Three different atoms in a one-dimensional trap

Atoms A, B and C of masses 1, 6 and 6 move on a continuous line, each in a harmonic trap with ħ = ω = 1. Pairs repel by gδ(x − x′), with g(AB) = 10, g(AC) = 5 and g(BC) = 1. E is the lowest level of odd parity of the internal motion, without the centre of mass's ½.

Bounds are rounded outwards (lower ones down, upper ones up). Gaps come from the printed numbers.

In mass-scaled coordinates this is a plane oscillator, where a pair of reduced mass μ makes a δ line of strength γ = g√μ: 10√(6/7) = 9.2582 for AB, 5√(6/7) = 4.6291 for AC and 1√3 = 1.7321 for BC. Each ordering fills a wedge of angle φ, with cos²φ = (6/7) × (6/7)/1² = 36/49 (31.00°) for BAC, cos²φ = (6/7) × 3/6² = 1/14 (74.50°) for ABC and cos²φ = (6/7) × 3/6² = 1/14 (74.50°) for ACB. Free levels are 2, 2, 4, 4, 4, 4, 6, 6, …, and hard cores on all three pairs give 1 + 180°/74.50° in ABC, so 2 ≤ E ≤ 3.417.

In the free states with (1, 0) and (0, 1) quanta along and across AB, √π V = 9.2582 × [[1, 0], [0, 0]] + 4.6291 × [[36/49, 0.4415], [0.4415, 13/49]] + 1.7321 × [[1/14, −0.2575], [−0.2575, 13/14]] ≈ [[12.783, 1.598], [1.598, 2.837]], with eigenvalues 2.587 and 13.033, so first order estimates 2 + 2.587/√π = 3.460, beyond even the hard-core value.

Weinstein weakens each line by letting it act on only n Hermite modes. With G their free resolvent, each negative eigenvalue of 1/γ + G(ε) is a level lifted above ε. Take ε = 2.75 and the mode x exp(−x²/2), which leaves 1.25 for the motion across. On one line G = Γ(−0.375)/2Γ(0.125) = −0.2539. Between lines whose directions differ by θ, √π G = Σⱼ C(2j, j) 4⁻ʲ cos²ʲ⁻¹θ (cos²θ − 2j sin²θ)/(2j + 2 − ε):
AB and AC, θ = 31.00°: √(36/49) × [−1/0.75 + (5/49)/1.25 − (216/2401)/3.25 − (2430/16807)/5.25 − 0.150/7.25 + …], so the whole series gives G = −0.6666
AB and BC, θ = 74.50°: √(1/14) × [−1/0.75 − (25/28)/1.25 − (153/1568)/3.25 − (55/6272)/5.25 − 0.000733/7.25 + …], so G = −0.3135
AC and BC, θ = 180° − 74.50°: −√(1/14) × [−1/0.75 − (25/28)/1.25 − (153/1568)/3.25 − (55/6272)/5.25 − 0.000733/7.25 + …], so G = 0.3135.
On AB, AC and BC, 1/γ + G = [[0.1080 − 0.2539, −0.6666, −0.3135], [−0.6666, 0.2160 − 0.2539, 0.3135], [−0.3135, 0.3135, 0.5774 − 0.2539]], with eigenvalues −0.761, −0.010 and 0.911. Of two free levels under 2.75, none can stay, so E ≥ 2.75. At 2.8, [[−0.088, −0.625, −0.306], [−0.625, 0.020, 0.306], [−0.306, 0.306, 0.382]] lifts one of two, too few.

Rayleigh–Ritz with polynomials in each wedge's polar coordinates gives upper bounds. Gaps are relative to the shift from 2, about 0.764.
n | trial functions | lower | upper | gap | time
1 | 6 | 2.75 | 2.93 | 24% | 0.12 s
2 | 18 | 2.7631 | 2.7658 | 0.35% | 0.15 s
4 | 60 | 2.76367 | 2.76379 | 0.016% | 0.14 s
8 | 126 | 2.763755 | 2.763774 | 0.0025% | 0.28 s
16 | 270 | 2.7637697 | 2.7637734 | 0.00048% | 0.59 s
32 | 432 | 2.76377254 | 2.76377331 | 0.00010% | 2.0 s
So 2.76377254 ≤ E ≤ 2.76377331. Eight modes give 2.431 without AB (whose trial ⟨V⟩ is 0.016), 2.444 without AC (whose trial ⟨V⟩ is 0.043) and 2.142 without BC (whose trial ⟨V⟩ is 0.331).

The same methods enclose the other low levels of this symmetry.
level | free | bounds (lower at n = 8) | all cores hard
second | 2 | [3.295791, 3.295827] | 1 + 180°/74.50° ≈ 3.416 in ACB
third | 4 | [4.679793, 4.679849] | 3 + 180°/74.50° ≈ 5.416 in ABC
fourth | 4 | [5.019305, 5.019311] | 3 + 180°/74.50° ≈ 5.416 in ACB
fifth | 4 | [5.26074, 5.26089] | 1 + 360°/74.50° ≈ 5.832 in ABC
sixth | 4 | [5.559731, 5.559738] | 1 + 360°/74.50° ≈ 5.832 in ACB

Scaling all couplings:
g(AB), g(AC), g(BC) | lower at n = 16 | upper
1, 0.5, 0.1 | 2.1333411 | 2.1333412
5, 2.5, 0.5 | 2.5022747 | 2.5022762
20, 10, 2 | 3.0153220 | 3.0153281
100, 50, 10 | 3.323841 | 3.323853